Exactly solvable pieces for the spin-2 Heisenberg model on a six-coordinated tetragonal net, J = (1/3, 1)

Spins 2 sit on an infinite six-coordinated tetragonal net. Its 3D cell has four sites (A1 to A4), and A2(−1,1,0) is A2 shifted by (−1,1,0) cells. Each cell's twelve bonds form two symmetry classes:
class 1, J₁ = 1/3: A1–A2, A1–A2(−1,1,0), A1–A4(1,0,1), A1–A4(0,−1,1), A2–A3(1,0,0), A2–A3(0,−1,0), A3–A4, A3–A4(1,−1,0) (making separate nets)
class 2, J₂ = 1: A1–A2(0,1,0), A1–A4(0,0,1), A2–A3, A3–A4(0,−1,0) (making chains)
H = Σ J Sᵢ·Sⱼ counts each bond once, with ħ = 1. Bound the ground-state energy per site, e.

Decimal bounds are rounded outwards (lower ones down, upper ones up). Gaps and percentages come from the printed numbers.

Let cₖ be the mean of ⟨S·S⟩ over class k. The classes have 2 and 1 bonds per site, so e = (2/3)c₁ + c₂. An operator inequality on a small piece, averaged over its symmetry copies, constrains c₁ and c₂ in any state. Minimizing e under such constraints gives a lower bound. A piece's sites are numbered as listed, and a sum of spins shares its letter with its quantum number.

Single bonds allow −6 ≤ c₁, c₂ ≤ 4, so e ≥ −10, with the optimum c = (−6, −6).

Stars.
(a) On the three-arm star {A1, A2, A2(0,1,0), A4(0,0,1)}, K = S₂+S₃+S₄ and T = S₁+K give S₁·K = (1/2)T(T+1) − (1/2)K(K+1) − 3, with minimum −14 at (K, T) = (6, 4) (next −12 at (5, 3), then −10 at (4, 2)). Its bonds 1–2 (class 1) and 1–3, 1–4 (class 2) give c₁ + 2c₂ ≥ −14, which the last optimum's −18 violates.
(b) On the four-arm star {A1, A2, A2(0,1,0), A4(0,0,1), A2(−1,1,0)}, K = S₂+S₃+S₄+S₅ and T = S₁+K give S₁·K = (1/2)T(T+1) − (1/2)K(K+1) − 3, with minimum −18 at (K, T) = (8, 6) (next −16 at (7, 5), then −14 at (6, 4)). Its bonds 1–2, 1–5 (class 1) and 1–3, 1–4 (class 2) give 2c₁ + 2c₂ ≥ −18, which the last optimum's −24 violates.
By (a) and (b), e = (1/3)(c₁ + 2c₂) + (1/6)(2c₁ + 2c₂) ≥ −14/3 − 3 = −23/3, now at c = (−4, −5).

Complete multipartite pieces.
(c) On the square {A1, A3, A2, A2(0,1,0)} (opposite corners first), K = S₁+S₂, L = S₃+S₄ and T = K+L give K·L = (1/2)T(T+1) − (1/2)L(L+1) − (1/2)K(K+1), with minimum −20 at (K, L, T) = (4, 4, 0) (next −19 at (4, 4, 1)). Its bonds 1–3, 2–4 (class 1) and 1–4, 2–3 (class 2) give 2c₁ + 2c₂ ≥ −20, which the last optimum's −18 satisfies.
They gain nothing, as c = (−4, −5) still satisfies the one inequality kept for these pieces.

Trial states give upper bounds.
Put A2 and A4 down and A1 and A3 up in every cell. Then 8 of 8 and 4 of 4 bonds are antiparallel, so c = (−4, −4) and e ≤ −20/3 < −6.6666.
On each antiparallel bond of class 2, with i up and j down, now apply exp(−2iθ SˣᵢSʸⱼ), and write s = sin θ, u = cos θ. These gates commute, and a partner of spin S shortens a site's mean spin by u^(2S). Summing 2S over a site's partners gives m = 8. With g = uᵐ⁻¹, a gated bond's ⟨S·S⟩ is multiplied by gᵢgⱼ + s(gᵢ + gⱼ), and any other's by u^(2S) for each partner that its ends don't share:
  c₁ = −4u¹⁶
  c₂ = −4u¹⁴ − 8su⁷
At s = 0.08, c ≈ (−3.7997, −4.4500) and e ≤ −6.9831.

Each row keeps the pieces above it, except in the last column. Gaps run from the exact fractions above to the −6.9831 of the gated state, relative to its magnitude.
pieces added | inequalities kept for these pieces (the strongest for each left side) | e ≥ | gap | e ≥ from these and single bonds
single bonds | 4 | −10.0000 | 43% | −10.0000
stars | 6 | −7.6667 | 9.8% | −7.6667
complete multipartite pieces | 1 | −7.6667 | 9.8% | −8.6667
The last column also rests on:
  for complete multipartite pieces, e = (1/3)c₂ + (1/3)(2c₁ + 2c₂) ≥ −2 − 20/3 = −26/3
Of the inequalities kept in all rows together, four aren't printed above, as no bound in the table needs them.

So −7.6667 ≤ e ≤ −6.9831. The gated state leaves slack 1.3003 in (a) and 1.5006 in (b). Multiplied by 1/3 and 1/6, that is 63% and 37% of the gap of 0.6836. With e ≤ −6.9831, the inequalities above force c₁ ≤ −1.474; c₂ ≤ −2.983.

Varying J₁ alone also uses:
  2c₂ ≥ −10, from equal weights on the two-arm star {A1, A2(0,1,0), A4(0,0,1)}
  4c₁ ≥ −18, from equal weights on the four-arm star {A1, A2, A2(−1,1,0), A4(1,0,1), A4(0,−1,1)}
  4c₁ + 2c₂ ≥ −26, from equal weights on the six-arm star {A1, A2, A2(0,1,0), A4(0,0,1), A2(−1,1,0), A4(1,0,1), A4(0,−1,1)}
The bound is then a broken line:
J₁ | optimal c | e ≥
0 to 1 | (−4, −5) | −5 − 8J₁
1 to 2 | (−9/2, −4) | −4 − 9J₁